Onsager's bound for Hs⁷⁺

In atomic units and in the continuum, 101 electrons around a fixed charge 108 have H = Σ (pᵢ²/2 − 108/rᵢ) + Σ 1/rᵢⱼ, with 5050 pairs. Bound the lowest energy E.

Final and intermediate bounds are rounded outwards (lower ones down, upper ones up), with their coefficients rounded in the safe direction. Gaps and percentages come from the printed numbers.

1. Bare shells. The repulsion is positive and can be dropped. The levels −5832/n², with 2n² places each, fill as 2, 8, 18, 32, 41, so E ≥ −5832·(2 + 8/4 + 18/9 + 32/16 + 41/25) ≥ −56230.

2. Screened shells. Let v = δ/(e^(δr) − 1). Lowering the centrifugal 1/r² to v² + δv makes −108v solvable (Eckart), with levels −(108/n − nδ/2)²/2 for all ℓ < n. Once n²δ ≥ 216 a level counts as 0, which is higher. Their filled sum is at least
S = −(108 − δ/2)² − 4(54 − δ)² − 9(36 − 3δ/2)² − 16(27 − 2δ)² − (41/2)(21.6 − 5δ/2)² = −56220.48 + 5454δ − 1733δ²/8.
A cloud with potential Q(1/r − v) turns p²/2 − 108/r into Q/108 of the screened operator plus 1 − Q/108 of the bare one, and each is filled separately.

3. Onsager's inequality. The kernel (1 − e^(−μr))/r < 1/r is positive definite, and completing its square about a potential u(r)/r with u(0) = 0 gives Σ 1/rᵢⱼ ≥ Σ u(rᵢ)/rᵢ − ½∫(u′² + u″²/μ²)dr − 101μ/2. For u = Q(1 − rv) the integral term is Q²(δ + δ³/(5μ²))(15 − π²)/36, and (15 − π²)/36 < 1/7. The best μ/δ is near (4Q²/3535)^(1/3). Here and below, the rows show the best Q from a scan of integers, and a few others.
Q = 50, μ = 1.4δ: E ≥ (25/54)S − (29/54)·56230 − (2500/7 + 2500/(35·1.4²) + 101·1.4/2)δ ≥ −56230 + 2060δ − 100.3δ², at least −45660 for δ = 10.
Q = 75, μ = 1.9δ: E ≥ (25/36)S − (11/36)·56230 − (5625/7 + 5625/(35·1.9²) + 101·1.9/2)δ ≥ −56230 + 2843δ − 150.5δ², at least −42810 for δ = 9.4.
Q = 101, μ = 2.3δ: E ≥ (101/108)S − (7/108)·56230 − (10201/7 + 10201/(35·2.3²) + 101·2.3/2)δ ≥ −56230 + 3471δ − 202.6δ², at least −41370 for δ = 8.6.
Q = 108, μ = 2.4δ: E ≥ S − (11664/7 + 11664/(35·2.4²) + 101·2.4/2)δ ≥ −56230 + 3608δ − 216.7δ², at least −41220 for δ = 8.3.

4. A trial state. For this bound, take the filling 1s² 2p⁶ 2s² 3d¹⁰ 3s² 3p⁶ 4f¹⁴ 4s² 4p⁶ 4d¹⁰ 5g¹⁸ 5s² 5p⁶ 5d¹⁰ 5f⁵, which needn't be the atom's own. Average over determinants and drop exchange. By Newton's theorem each pair repels by at most ⟨1/r⟩ of its later member, so each subshell sees a point charge Z* and can be hydrogenic. Within a nodeless one there is a further factor 1 − C(4n, 2n)/16ⁿ, at most 5/8 for 1s, 0.73 for 2p, 0.78 for 3d, 0.81 for 4f and 0.83 for 5g. Some combination of hydrogenic 4f and 5f is orthogonal to the 4f already chosen, and serves as 5f with energy at most −Z*²/50; likewise for 2s, 3s, 3p, 4s, 4p, 4d, 5s, 5p and 5d.
1s²: Z* = 108 − 5/16 = 107.6875, energy −2·107.6875²/2 ≤ −11596
2p⁶: Z* = 108 − 2 − 2.5·0.73 = 104.175, energy −6·104.175²/8 ≤ −8139
2s²: Z* = 108 − 8 − 0.5 = 99.5, energy −2·99.5²/8 ≤ −2475
3d¹⁰: Z* = 108 − 10 − 4.5·0.78 = 94.49, energy −10·94.49²/18 ≤ −4960
3s²: Z* = 108 − 20 − 0.5 = 87.5, energy −2·87.5²/18 ≤ −850
3p⁶: Z* = 108 − 22 − 2.5 = 83.5, energy −6·83.5²/18 ≤ −2324
4f¹⁴: Z* = 108 − 28 − 6.5·0.81 = 74.735, energy −14·74.735²/32 ≤ −2443
4s²: Z* = 108 − 42 − 0.5 = 65.5, energy −2·65.5²/32 ≤ −268
4p⁶: Z* = 108 − 44 − 2.5 = 61.5, energy −6·61.5²/32 ≤ −709
4d¹⁰: Z* = 108 − 50 − 4.5 = 53.5, energy −10·53.5²/32 ≤ −894
5g¹⁸: Z* = 108 − 60 − 8.5·0.83 = 40.945, energy −18·40.945²/50 ≤ −603
5s²: Z* = 108 − 78 − 0.5 = 29.5, energy −2·29.5²/50 ≤ −34
5p⁶: Z* = 108 − 80 − 2.5 = 25.5, energy −6·25.5²/50 ≤ −78
5d¹⁰: Z* = 108 − 86 − 4.5 = 17.5, energy −10·17.5²/50 ≤ −61
5f⁵: Z* = 108 − 96 − 2 = 10, energy −5·10²/50 = −10
The sum is −35444, and rounding up, E ≤ −35440.

Result: −41220 ≤ E ≤ −35440. Relative to the trial state's total binding, 35440, the gaps are 58.7% (no repulsion) and 16.3% (Onsager). Screening with Q = 108 closes 72.2% of the first gap.

Uncertified slack: at Q = 108 and δ = 8.3 the true one-particle levels are 1s² −5392, 2s² −1044, 2p⁶ −1039, 3s² −277, 3p⁶ −272, 3d¹⁰ −261, 4s² −54, 4p⁶ −50, 4d¹⁰ −40, 4f¹⁴ −24, 5s² −0.36, with 39 left near zero. They sum to about −25047, against S ≈ −25876, so step 2 loses 829. A numerical mean field with exchange gives −37543, which is 2103 below the trial bound. That leaves 2848 of the gap 5780 to Onsager's step and that estimate's own error.

Second case. Onsager's bound for Ds⁹⁺. 101 electrons around a fixed charge 110 have H = Σ (pᵢ²/2 − 110/rᵢ) + Σ 1/rᵢⱼ, with 5050 pairs.

1. Bare shells. The levels −6050/n², with 2n² places each, fill as 2, 8, 18, 32, 41, so E ≥ −6050·(2 + 8/4 + 18/9 + 32/16 + 41/25) ≥ −58330.

2. Screened shells. Their filled sum is at least
S = −(110 − δ/2)² − 4(55 − δ)² − 9(110/3 − 3δ/2)² − 16(55/2 − 2δ)² − (41/2)(22 − 5δ/2)² = −58322 + 5555δ − 1733δ²/8.

3. Onsager's inequality. The kernel (1 − e^(−μr))/r < 1/r is positive definite, and completing its square about a potential u(r)/r with u(0) = 0 gives Σ 1/rᵢⱼ ≥ Σ u(rᵢ)/rᵢ − ½∫(u′² + u″²/μ²)dr − 101μ/2. The best μ/δ is near (4Q²/3535)^(1/3).
Q = 50, μ = 1.4δ: E ≥ (5/11)S − (6/11)·58330 − (2500/7 + 2500/(35·1.4²) + 101·1.4/2)δ ≥ −58330 + 2060δ − 98.47δ², at least −47580 for δ = 10.
Q = 75, μ = 1.9δ: E ≥ (15/22)S − (7/22)·58330 − (5625/7 + 5625/(35·1.9²) + 101·1.9/2)δ ≥ −58330 + 2843δ − 147.7δ², at least −44650 for δ = 9.6.
Q = 101, μ = 2.3δ: E ≥ (101/110)S − (9/110)·58330 − (10201/7 + 10201/(35·2.3²) + 101·2.3/2)δ ≥ −58330 + 3471δ − 199.0δ², at least −43200 for δ = 8.7.
Q = 110, μ = 2.4δ: E ≥ S − (12100/7 + 12100/(35·2.4²) + 101·2.4/2)δ ≥ −58330 + 3645δ − 216.7δ², at least −43010 for δ = 8.4.

4. A trial state.
1s²: Z* = 110 − 5/16 = 109.6875, energy −2·109.6875²/2 ≤ −12031
2p⁶: Z* = 110 − 2 − 2.5·0.73 = 106.175, energy −6·106.175²/8 ≤ −8454
2s²: Z* = 110 − 8 − 0.5 = 101.5, energy −2·101.5²/8 ≤ −2575
3d¹⁰: Z* = 110 − 10 − 4.5·0.78 = 96.49, energy −10·96.49²/18 ≤ −5172
3s²: Z* = 110 − 20 − 0.5 = 89.5, energy −2·89.5²/18 ≤ −890
3p⁶: Z* = 110 − 22 − 2.5 = 85.5, energy −6·85.5²/18 ≤ −2436
4f¹⁴: Z* = 110 − 28 − 6.5·0.81 = 76.735, energy −14·76.735²/32 ≤ −2576
4s²: Z* = 110 − 42 − 0.5 = 67.5, energy −2·67.5²/32 ≤ −284
4p⁶: Z* = 110 − 44 − 2.5 = 63.5, energy −6·63.5²/32 ≤ −756
4d¹⁰: Z* = 110 − 50 − 4.5 = 55.5, energy −10·55.5²/32 ≤ −962
5g¹⁸: Z* = 110 − 60 − 8.5·0.83 = 42.945, energy −18·42.945²/50 ≤ −663
5s²: Z* = 110 − 78 − 0.5 = 31.5, energy −2·31.5²/50 ≤ −39
5p⁶: Z* = 110 − 80 − 2.5 = 27.5, energy −6·27.5²/50 ≤ −90
5d¹⁰: Z* = 110 − 86 − 4.5 = 19.5, energy −10·19.5²/50 ≤ −76
5f⁵: Z* = 110 − 96 − 2 = 12, energy −5·12²/50 ≤ −14
The sum is −37018, and rounding up, E ≤ −37010.

Result: −43010 ≤ E ≤ −37010. Relative to the trial state's total binding, 37010, the gaps are 57.6% (no repulsion) and 16.2% (Onsager). Screening with Q = 110 closes 71.9% of the first gap.

Uncertified slack: at Q = 110 and δ = 8.4 the true one-particle levels are 1s² −5597, 2s² −1086, 2p⁶ −1080, 3s² −290, 3p⁶ −284, 3d¹⁰ −273, 4s² −57, 4p⁶ −53, 4d¹⁰ −43, 4f¹⁴ −27, 5s² −0.50, with 39 left near zero. They sum to about −26101, against S ≈ −26945, so step 2 loses 844. A numerical mean field with exchange gives −39205, which is 2195 below the trial bound. That leaves 2961 of the gap 6000 to Onsager's step and that estimate's own error.

Rescaling step 1 shows that a state with kinetic energy T has a nuclear attraction of at most 2√(58330T). In the state of energy E, T = −E ≥ 37010 by the virial theorem, and the repulsion is the attraction less 2T. That falls with T here, so ⟨Σ 1/rᵢⱼ⟩ ≤ 2√(58330·37010) − 2·37010 ≤ 19000.